How much frustration a ferromagnet on a six-coordinated hexagonal net survives, J = (−1, −0.25, J₃)

Spins 1/2 sit on an infinite six-coordinated hexagonal net. Its 3D cell has six sites (A1 to A6), and A4(0,0,1) is A4 shifted by (0,0,1) cells. Each cell's 18 bonds form three symmetry classes:
class 1, J₁ = −1: A1–A4(0,0,1), A1–A6, A2–A4, A2–A5(0,0,1), A3–A5, A3–A6(0,0,1) (making chains)
class 2, J₂ = −0.25: A1–A2(0,1,0), A1–A3(1,1,0), A2–A3(1,0,0), A4–A5(1,1,0), A4–A6(1,0,0), A5–A6(0,−1,0) (making triangles)
class 3, J₃ > 0: A1–A2, A1–A3, A2–A3, A4–A5, A4–A6, A5–A6 (making triangles)
H = Σ J Sᵢ·Sⱼ counts each bond once, with ħ = 1. Bound J₃*, the largest J₃ at which the fully polarized state is a ground state.

Bounds are rounded outwards (lower ones down, upper ones up). Gaps and percentages come from the printed bounds.

Let p₁, p₂, p₃ average the singlet projector Π = 1/4 − S·S by class. A cell's energy exceeds the polarized state's by 6p₁ + 1.5 p₂ − 6J₃p₃. Three spins obey aΠ₁₂ + bΠ₂₃ ≥ Π₁₃/(1/a + 1/b) for a, b > 0, like conductances in series. The path A1–A4(0,0,1)–A6(1,0,1)–A3(1,0,0)–A2 spans a class-3 bond. Sharing each ferromagnetic coupling among that path's symmetry copies gives 1/2 to each of its two class-1 bonds and 1/8 to each of its two class-2 bonds. So J₃* ≥ 1/(2 × 2 + 2 × 8) = 1/20.

To test a magnon, tilt the spins by small angles proportional to u = 8, −5, −5, −6, 0, 6 on A1, A2, A3, A4, A5, A6, changing sign with each step along the second or third axis. A bond's Π is then proportional to (Δu)², and by class Σ(Δu)² is 2 × 1² + 2 × 2² + 2 × 5² = 60, 2 × 3² + 2 × 6² + 12² = 234 and 2 × 6² + 12² + 2 × 13² = 554. So J₃* ≤ (60 + 0.25 × 234)/554 = 237/1108 < 0.214.

Each of these optimized states lies below the polarized one for J₃ over its entry, by interval arithmetic.
state | J₃* ≤
one magnon, with Bloch phases (120°, 120°, 120°) per cell | 0.114
18 unentangled spins, repeated by (1,1,−1) (1,0,1) (0,1,1), with p₃ = 0.27 | 0.122
one 16-site and one 2-site cluster, repeated by (1,1,−1) (1,0,1) (0,1,1), with p₃ = 0.37 | 0.122
one 16-site and one 2-site cluster joined by three 4-site gates, repeated by (1,1,−1) (1,0,1) (0,1,1), with p₃ = 0.37 | 0.120
A search for compact bound states of two, three or four magnons found none that beats one magnon.

Spread the coefficients of 6p₁ + 1.5 p₂ − 6J₃p₃ over a cluster to make an operator W, perhaps with added terms whose weights cancel over equivalent places. If W ≥ 0, then summing its symmetry copies shows that no state lies below the polarized one, so J₃* ≥ J₃. Here are six of 32 clusters tried with tuned weights, each the best trade-off of bound and simplicity in its size range, except V, picked as a weaker contrast:
I, a pentagon: A1, A3, A2(−1,0,0), A4(−1,0,0), A6
II, a class-3 bond with four of its nine neighbours and two further sites: A1, A2, A4, A4(0,0,1), A3(1,0,0), A3(1,1,0), A5(1,1,0), A6(1,0,1)
III, a class-1 bond with six of its ten neighbours and two further sites: A1, A4(0,0,1), A2, A6(0,0,1), A3, A5(0,0,1), A2(0,1,0), A6(1,0,1), A3(1,0,0), A5(0,1,1)
IV, a hexagon with six of its 18 neighbours: A1, A3, A2(−1,0,0), A1(−1,0,0), A3(0,1,0), A2(0,1,0), A6, A4(−1,0,0), A5(0,1,0), A6(0,0,1), A4(−1,0,1), A5(0,1,1)
V, A1 with its six neighbours and six further sites: A1, A2, A3, A2(0,1,0), A3(1,1,0), A6, A4(0,0,1), A4, A6(0,0,1), A5(1,1,0), A5(0,1,1), A5(0,1,0), A5(1,1,1)
VI, a class-1 bond with eight of its ten neighbours and four further sites: A1, A4(0,0,1), A2, A6(0,0,1), A3, A5(0,0,1), A3(1,1,0), A5(1,1,1), A2(0,1,0), A6(1,0,1), A3(1,0,0), A5(0,1,1), A2(1,1,0), A6(1,1,1)
The table has the best J₃ at which a search by Newton's method certified each, to 0.001, with the number of free weights in brackets.
cluster | sites | equal weights | tuned weights | added pair terms | added four-site terms | gap relative to 0.114 | seconds
I | 5 | 0.049 | 0.049 (2) | 0.049 (3) | none free | 57% | 0.2
II | 8 | 0.049 | 0.049 (2) | 0.062 (4) | none free | 46% | 0.8
III | 10 | 0.024 | 0.052 (5) | 0.054 (12) | not run | 53% | 2
IV | 12 | 0.058 | 0.071 (1) | 0.071 (2) | not run | 38% | 1
V | 13 | 0.026 | 0.049 (7) | 0.078 (20) | not run | 32% | 16
VI | 14 | 0.019 | 0.053 (9) | 0.080 (30) | not run | 30% | 39

At J₃ = 0.071, number the sites of IV from 1 to 12 and share out these weights evenly:
Π, class 1, total 6: 6 over 1–7, 2–10, 3–8, 4–11, 5–9, 6–12
Π, class 2, total 1.5: 0.8 over 1–6, 2–3, 4–5; 0.7 over 7–8, 7–9, 8–9, 10–11, 10–12, 11–12
Π, class 3, total −0.426: −0.426 over 1–2, 3–4, 5–6
Interval Cholesky factorization proves W ≥ 0.0013 outside the polarized multiplet, where it vanishes, so J₃* ≥ 0.071.

The best lower bound is the table's entry for VI with added pair terms, whose certificate isn't printed. So 0.080 ≤ J₃* ≤ 0.114. Cluster VI closes 47% of the distance from 0.05 to 0.114. No state tried beats the single magnon's 0.114, but the bounds leave room for one.